Zero-point energy of H₂S⁺ with the exact kinetic energy

In H₂S⁺, let ρ₁ and ρ₂ be the vectors from the central S to the two H atoms, in units of 1.363 Å, and θ the angle between them. Put uᵢ = 1/|ρᵢ|, zᵢ = 1 − uᵢ and d = cos θ + 0.053. With the commonest isotopes and the centre of mass removed, in cm⁻¹,

H = −9.004(∇₁² + ∇₂²) − (0.5327∇₁ + 0.5327∇₂)² + V₁ + V₂ + 9.004(u₁² + u₂²)(1060d² + 150d³) + W,
Vᵢ = 176000zᵢ² − 59000zᵢ³ + 40000zᵢ⁶,
W = 750z₁z₂ − 3100(z₁u₁d + z₂u₂d).

The potential was fitted to B3LYP/def2-TZVPP gradients near equilibrium, except for the sixth powers, which were added to keep each Vᵢ above most of its quadratic term. The rounded numbers define H. Bound the lowest of its levels E₀ ≤ E₁ ≤ … with zero angular momentum and no exchange symmetry imposed. All claims are about this model, not about experiment.

Bounds, including any figure marked "at least", are rounded outwards (lower ones down, upper ones up), and the coefficients of inequalities in the safe direction. Gaps and percentages come from the printed bounds.

Three steps lead to a solvable operator below H. The term with the sum of gradients is the central S atom's kinetic energy, which is nonnegative and is dropped. By Sturm's theorem Vᵢ ≥ 144000zᵢ². And completing squares, 750z₁z₂ ≥ −375(z₁² + z₂²) and −3100zᵢuᵢd ≥ −3070zᵢ² − 87·9.004uᵢ²d².

At zero angular momentum ψ depends only on the lengths ρᵢ and on c = cos θ, and on ρ₁ρ₂ψ each −∇ᵢ² acts as −∂²/∂ρᵢ² + uᵢ²L², with L² = −∂_c(1 − c²)∂_c. What is left therefore separates, since both bonds see the same angular operator L² + 973d² + 150d³. Its lowest levels λ are at least 30.37, 91.51 and 151.49, as found in Legendre polynomials with the potential among high degrees replaced by its minimum.

Each bond is then a Kratzer problem k(−∂²/∂ρ² + λu²) + Dz², with levels D(1 − g/n²) for g = D/k and n = v + ½ + √(g + λ + ¼), v = 0, 1, …. For S–H, k = 9.004 and D = 144000 − 375 − 3070 = 140555, so g ≈ 15610.3 and the lowest has n − √g ≈ 0.622478 and an energy of at least 1390.13. Adding the two bonds' energies at the same λ, for quanta (v₁, v₂, angular), gives E₀ ≥ 2780.26 from (0, 0, 0), E₁ ≥ 3859.72 from (0, 0, 1), E₂ ≥ 4910.56 from (0, 0, 2) and E₃ ≥ 4970.71 from (0, 1, 0) (200 ms).

That bound on E₀ is 334 under the best upper bound below, or 11% of E₀. In the best trial state below (uncertified), the central atom's kinetic energy accounts for 47 of it, the lowered stretching curves for 227 and the cross terms for 48; the other 12 is gained by relaxing the state.

Now take ρ₁^138.5 exp(−138ρ₁) ρ₂^138.5 exp(−138ρ₂) (1 − cos θ)^17(1 + cos θ)^15 times a polynomial in ρ₁, ρ₂ and cos θ. All integrals are rational multiples of its norm (4.3 s). The Ritz energy ε is an upper bound, and with E₁ ≥ 3859.72 and the variance σ², Temple's lower bound is ε − σ²/(3859.72 − ε), provided that the denominator is positive.

degree | functions | ε | σ² | Temple's bound | gap/E₀
0 | 1 | 3117 | 8665 | 3105 | 0.39%
2 | 10 | 3114.6 | 3072 | 3110.4 | 0.13%
4 | 35 | 3114.03 | 84.44 | 3113.90 | 0.0042%
6 | 84 | 3114.010 | 13.60 | 3113.991 | 0.00061%
8 | 165 | 3114.0080 | 2.204 | 3114.0049 | 0.00010%
10 | 286 | 3114.00772 | 0.4533 | 3114.00711 | 2.0×10⁻⁵%

So 3114.00711 ≤ E₀ ≤ 3114.00772 for H₂S⁺. The harmonic frequencies of this H are 2556.8, 2556.4 and 1189.2, and half their sum, 3151.2, is too high by at least 37. The best state has ⟨zᵢ⟩ = 0.0106 and ⟨d⟩ = −0.0025, uncertified.

Gaps and ratios use the printed bounds unless stated. Intermediate decimals and uncertified values are each rounded from full precision. The final lower bound is the row of degree 10.